LiHe₃⁸⁺ as a puckered square: a lower bound from the local energy of a combination of Slater functions

An electron moves around these fixed nuclei, with positions (x, y, z) in bohr:
  1: charge 3 at (0.49, 0, 0.16)
  2: charge 2 at (−0.29, 0.78, −0.34)
  3: charge 2 at (−0.29, −0.78, −0.34)
  4: charge 2 at (−1.07, 0, 0.16)
E is the ground-state energy. In atomic units, without the constant repulsion between the nuclei, H = −∇²/2 + V, where V is the sum over the nuclei of −(charge)/(distance from the nucleus). Write Δ for ∇².
A variational calculation with many Gaussians gives E ≈ −9.41 (computed). The task is to prove a lower bound without a basis set.

Terms that are alike share a coefficient, and are written as sums:
  Σ is over all the nuclei
  Σ_B is over nuclei 2 and 3
  Σ_K is over the pairs (1, 2) and (1, 3), 1.2 apart
  Σ_L is over the pairs (2, 4) and (3, 4), 1.2 apart
  Σ_M is over the pair (1, 4), 1.6 apart
  Σ_N is over the pair (2, 3), 1.6 apart
  Σ_T is over the triple (1, 2, 3)
  Σ_U is over the triples (1, 2, 4) and (1, 3, 4)
Inside a sum, a, b and d are the electron's distances from the first, second and third nucleus. So |∇a| = 1 and Δa = 2/a, and c = ∇a·∇b is the cosine of the angle between the directions to the two nuclei. Also r² = x² + y² + z².

For a positive function P, which may have cusps but no kink across a surface, the local energy of φ = P is
  W = Hφ/φ = V − ΔP/(2P).
For any state ψ, integration by parts gives ⟨ψ|H − W|ψ⟩ = ∫|∇ψ − ψ∇φ/φ|²/2 ≥ 0, so E ≥ inf W (Barta's inequality). If P is a linear combination of fixed functions, W ≥ a given bound is one linear constraint on the coefficients for each point, so the best bound comes from linear programs, and needs no integrals. Only a few constraints are active. Adding a multiple of f to P changes W at the rate ((V − W)f − Δf/2)/P. The sum of these rates, weighted by the active constraints' Lagrange multipliers, is the rate at which the best bound starts to change, so it gives the coefficient's sign. The exception is an f that outgrows P far away, as a negative coefficient would then make P negative. Limits are for ε → 0⁺. Where W diverges, the constraint is that its leading coefficient is not negative, and the rates are those of that coefficient. The rates use the printed coefficients. Multipliers and optimized values are only computed. The multipliers add up to 1, apart from those where W diverges, and negligible ones are left out. “Proved” means that P > 0 and W ≥ the bound were verified for all configurations by interval arithmetic on boxes, with 1/r as a coordinate far away, and with each pole bounded through its coefficient. Proved bounds are rounded down, and the gaps and their percentages come from the bounds and E as printed.

Far away, W tends to −k²/2 if P falls off as exp(−kr), so the bound can only approach E if k ≤ √(−2E) ≈ 4.34. Start with equal orbitals on all the nuclei, P = Σ(exp(−3.7a)). At a nucleus, W has a pole with coefficient 3.7/P minus the charge. For one nucleus of each kind:
  nucleus 1: P ≈ 1.026, coefficient 0.606
  nucleus 2: P ≈ 1.026, coefficient 1.606
  nucleus 4: P ≈ 1.026, coefficient 1.606
No pole is negative, and E ≥ −13.5 is proved, which leaves a gap of 4.1 to the computed E. W is lowest at (−0.19, 0, −0.06), 0.71 from nucleus 1, which is constraint (1).

Each new term comes from a scan of simple ones, with exponents and constants sized from the variational calculation. Every candidate in turn is added, with all the coefficients roughly optimized, and is set aside if that fails or makes them very large. One of the rest is picked by how close its bound comes to the computed E, with a penalty for a long formula. The other candidates shown are sampled afterwards, favouring those that gain, but leaving out any that beat it or nearly tie. Pairs of the candidates shown are tried too, though some may be skipped. A pair is kept only if it looks clearly better than those tried that include the term picked and have no tiny coefficient. The search also tries dropping a term that it added earlier. These tries are reported only when they are adopted.

Round 1. About 140 candidates are tried for a term βf, including these:
  f = Σ_L(ab exp(−1.85a − 1.85b)), Δf = Σ_L((2a/b + 2b/a − 3.7a(2 + c) − 3.7b(2 + c) + 2c + 6.845ab(1 + c)) exp(−1.85a − 1.85b)). It outgrows P far away, so β ≥ 0.
  f = exp(−3.7√(0.5 + r²)), Δf = (13.69r²/(0.5 + r²) + 3.7r²/((0.5 + r²)√(0.5 + r²)) − 11.1/√(0.5 + r²)) exp(−3.7√(0.5 + r²)).
  f = Σ_U(exp(−1.3a − 1.3b − 1.3d)).
  f = Σ_M((b² − a²) exp(−6b)), Δf = Σ_M((12a²/b − 36b − 36a² + 24ac + 36b²) exp(−6b)).
With all the coefficients optimized again:
  f | rate at (1) | best β | bound
  Σ_L(ab exp(−1.85a − 1.85b)) | 1.4 | 3.0 | −12.2
  exp(−3.7√(0.5 + r²)) | 3.0 | 3.6 | −11.3
  Σ_U(exp(−1.3a − 1.3b − 1.3d)) | 2.6 | 4.5 | −10.9
  Σ_M((b² − a²) exp(−6b)) | 0.34 | 0.17 | −13.4
Keep Σ_U(exp(−1.3a − 1.3b − 1.3d)), so that P = Σ(exp(−3.7a)) + β Σ_U(exp(−1.3a − 1.3b − 1.3d)).
With β = 4, E ≥ −10.93 is proved, which leaves a gap of 1.5.
At the optimum, the active constraint is:
  (1) (0.39, 0, −0.16), 0.34 from nucleus 1: multiplier 1

Round 2. About 140 candidates are tried for a term γf, including these:
  f = Σ_K(exp(−1.85a − 1.85b)), Δf = Σ_K((−3.7/a − 3.7/b + 6.845(1 + c)) exp(−1.85a − 1.85b)).
  f = Σ_M((a − b)² exp(−1.85a − 1.85b)), Δf = Σ_M((4(a − b)/a − 3.7(a − b)²/a − 4(a − b)/b − 3.7(a − b)²/b + 4(1 − c) + 6.845(1 + c)(a − b)²) exp(−1.85a − 1.85b)).
  f = Σ_K(exp(−2.96a − 0.74b)), Δf = Σ_K((−5.92/a − 1.48/b + 0.5476(17 + 8c)) exp(−2.96a − 0.74b)).
  f = Σ_N(exp(−0.74a − 2.96b) + exp(−2.96a − 0.74b)), Δf = Σ_N((−1.48/a − 5.92/b + 0.5476(17 + 8c)) exp(−0.74a − 2.96b) + (−5.92/a − 1.48/b + 0.5476(17 + 8c)) exp(−2.96a − 0.74b)).
With all the coefficients optimized again:
  f | rate at (1) | best γ | bound
  Σ_K(exp(−1.85a − 1.85b)) | 0.56 | 1.0 | −10.46
  Σ_M((a − b)² exp(−1.85a − 1.85b)) | 0.25 | 4.8 | −10.41
  Σ_K(exp(−2.96a − 0.74b)) | 1.6 | 1.2 | −10.21
  Σ_N(exp(−0.74a − 2.96b) + exp(−2.96a − 0.74b)) | −0.32 | −0.72 | −10.73
Keep Σ_K(exp(−2.96a − 0.74b)), so that P = Σ(exp(−3.7a)) + β Σ_U(exp(−1.3a − 1.3b − 1.3d)) + γ Σ_K(exp(−2.96a − 0.74b)).
With γ = 1 and β = 5.5, E ≥ −10.22 is proved, which leaves a gap of 0.81.
At the optimum, the active constraints are:
  (1) (0.01, 0, −0.7), 0.91 from nuclei 2 and 3: multiplier 0.75
  (2) (0.57, 0, 0.27), 0.14 from nucleus 1: multiplier 0.25

Round 3. So far k = 3.7. Try other values in P = Σ(exp(−ka)) + β Σ_U(exp(−ka/3 − kb/3 − kd/3)) + γ Σ_K(exp(−0.8ka − 0.2kb)), with k/3 rounded up to two digits, optimizing the coefficients for each:
  k = 3.1: −12.42
  k = 3.4: −10.75
  k = 3.7: −10.21
  k = 4: −10.54
  k = 4.3: −11.29
So k stays at 3.7.

Round 4. About 140 candidates are tried for a term δf, including these:
  f = Σ_B(exp(−6a)), Δf = Σ_B((36 − 12/a) exp(−6a)).
  f = Σ_N(ab exp(−3a − 3b)), Δf = Σ_N((2a/b + 2b/a − 6a(2 + c) − 6b(2 + c) + 2c + 18ab(1 + c)) exp(−3a − 3b)).
  f = Σ_K((a − b) exp(−3.7a)), Δf = Σ_K((2/a − 7.4(a − b)/a − 2/b + 7.4(c − 1) + 13.69(a − b)) exp(−3.7a)).
  f = Σ_N(exp(−0.74a − 2.96b) + exp(−2.96a − 0.74b)).
With all the coefficients optimized again:
  f | rates at (1), (2) | weighted sum | best δ | bound
  Σ_B(exp(−6a)) | −0.28, −0.017 | −0.21 | −0.34 | −10.14
  Σ_N(ab exp(−3a − 3b)) | 0.054, −0.0092 | 0.038 | 14 | −9.91
  Σ_K((a − b) exp(−3.7a)) | 0.50, −9.7 | −2.1 | −0.65 | −9.95
  Σ_N(exp(−0.74a − 2.96b) + exp(−2.96a − 0.74b)) | 0.39, −0.22 | 0.24 | 1.4 | −10.06
Keep Σ_N(ab exp(−3a − 3b)), so that P = Σ(exp(−3.7a)) + β Σ_U(exp(−1.3a − 1.3b − 1.3d)) + γ Σ_K(exp(−2.96a − 0.74b)) + δ Σ_N(ab exp(−3a − 3b)).
With δ = 14, γ = 2 and β = 3.3, E ≥ −9.93 is proved, which leaves a gap of 0.52.
At the optimum, the active constraints are:
  (1) (0.62, 0, 0.33), 0.21 from nucleus 1: multiplier 0.41
  (2) (0.01, 0, 0.58), 0.64 from nucleus 1: multiplier 0.39
  (3) (0.208, 0.387, −0.445), 0.64 from nucleus 2: multiplier 0.2

Round 5. About 140 candidates are tried for a term ηf, including these:
  f = Σ_K((b² − a²) exp(−6b)), Δf = Σ_K((12a²/b − 36b − 36a² + 24ac + 36b²) exp(−6b)).
  f = Σ_T((a + b + d) exp(−1.3a − 1.3b − 1.3d)).
  f = Σ_U(abd exp(−1.3a − 1.3b − 1.3d)).
  f = Σ_K(b exp(−3.7a)), Δf = Σ_K((2/b − 7.4b/a + 13.69b − 7.4c) exp(−3.7a)). It outgrows P far away, so η ≥ 0.
  f = Σ_B(a exp(−6a)), Δf = Σ_B((2/a − 24 + 36a) exp(−6a)).
  f = Σ_M(exp(−3.7a)/(2 + b)), Δf = Σ_M((−7.4/(a(2 + b)) + 13.69/(2 + b) − 2/(b(2 + b)²) + 7.4c/(2 + b)² + 2/(2 + b)³) exp(−3.7a)).
With all the coefficients optimized again:
  f | rates at (1), (2), (3) | weighted sum | best η | bound
  Σ_K((b² − a²) exp(−6b)) | −0.010, −0.0048, 0.55 | 0.10 | 0.21 | −9.90
  Σ_T((a + b + d) exp(−1.3a − 1.3b − 1.3d)) | −0.24, 0.15, 0.39 | 0.038 | no gain (meaning under about 1% of what is left to gain)
  Σ_U(abd exp(−1.3a − 1.3b − 1.3d)) | −0.16, 0.15, 0.12 | 0.017 | no gain
  Σ_K(b exp(−3.7a)) | 3.6, −0.24, −0.73 | 1.2 | 0.32 | −9.76
  Σ_B(a exp(−6a)) | −0.0098, −0.025, −0.057 | −0.025 | −0.69 | −9.90
  Σ_M(exp(−3.7a)/(2 + b)) | 0.15, −0.0045, −0.067 | 0.046 | 4.2 | −9.85
Keep Σ_K(b exp(−3.7a)), so that P = Σ(exp(−3.7a)) + β Σ_U(exp(−1.3a − 1.3b − 1.3d)) + γ Σ_K(exp(−2.96a − 0.74b)) + δ Σ_N(ab exp(−3a − 3b)) + η Σ_K(b exp(−3.7a)).
With η = 0.3, δ = 30, γ = 4.4 and β = 7, E ≥ −9.77 is proved, which leaves a gap of 0.36.

So far, P = Σ(exp(−3.7a)) + 7 Σ_U(exp(−1.3a − 1.3b − 1.3d)) + 4.4 Σ_K(exp(−2.96a − 0.74b)) + 30 Σ_N(ab exp(−3a − 3b)) + 0.3 Σ_K(b exp(−3.7a))
gives E ≥ −9.77. The gap is 3.8% of the binding energy, −E.

The search went further. Those steps are left out, as each gained little or was not proved, but they did lead to a better bound. The best one proved is E ≥ −9.74, which leaves a gap of 0.33, and comes from
  P = Σ(exp(−3.7a)) + 8 Σ_U(exp(−1.3a − 1.3b − 1.3d)) + 5.3 Σ_K(exp(−2.96a − 0.74b)) + 30 Σ_N(ab exp(−3a − 3b)) + 0.4 Σ_K(b exp(−3.7a)) + 0.1 Σ_K((b² − a²) exp(−6b)).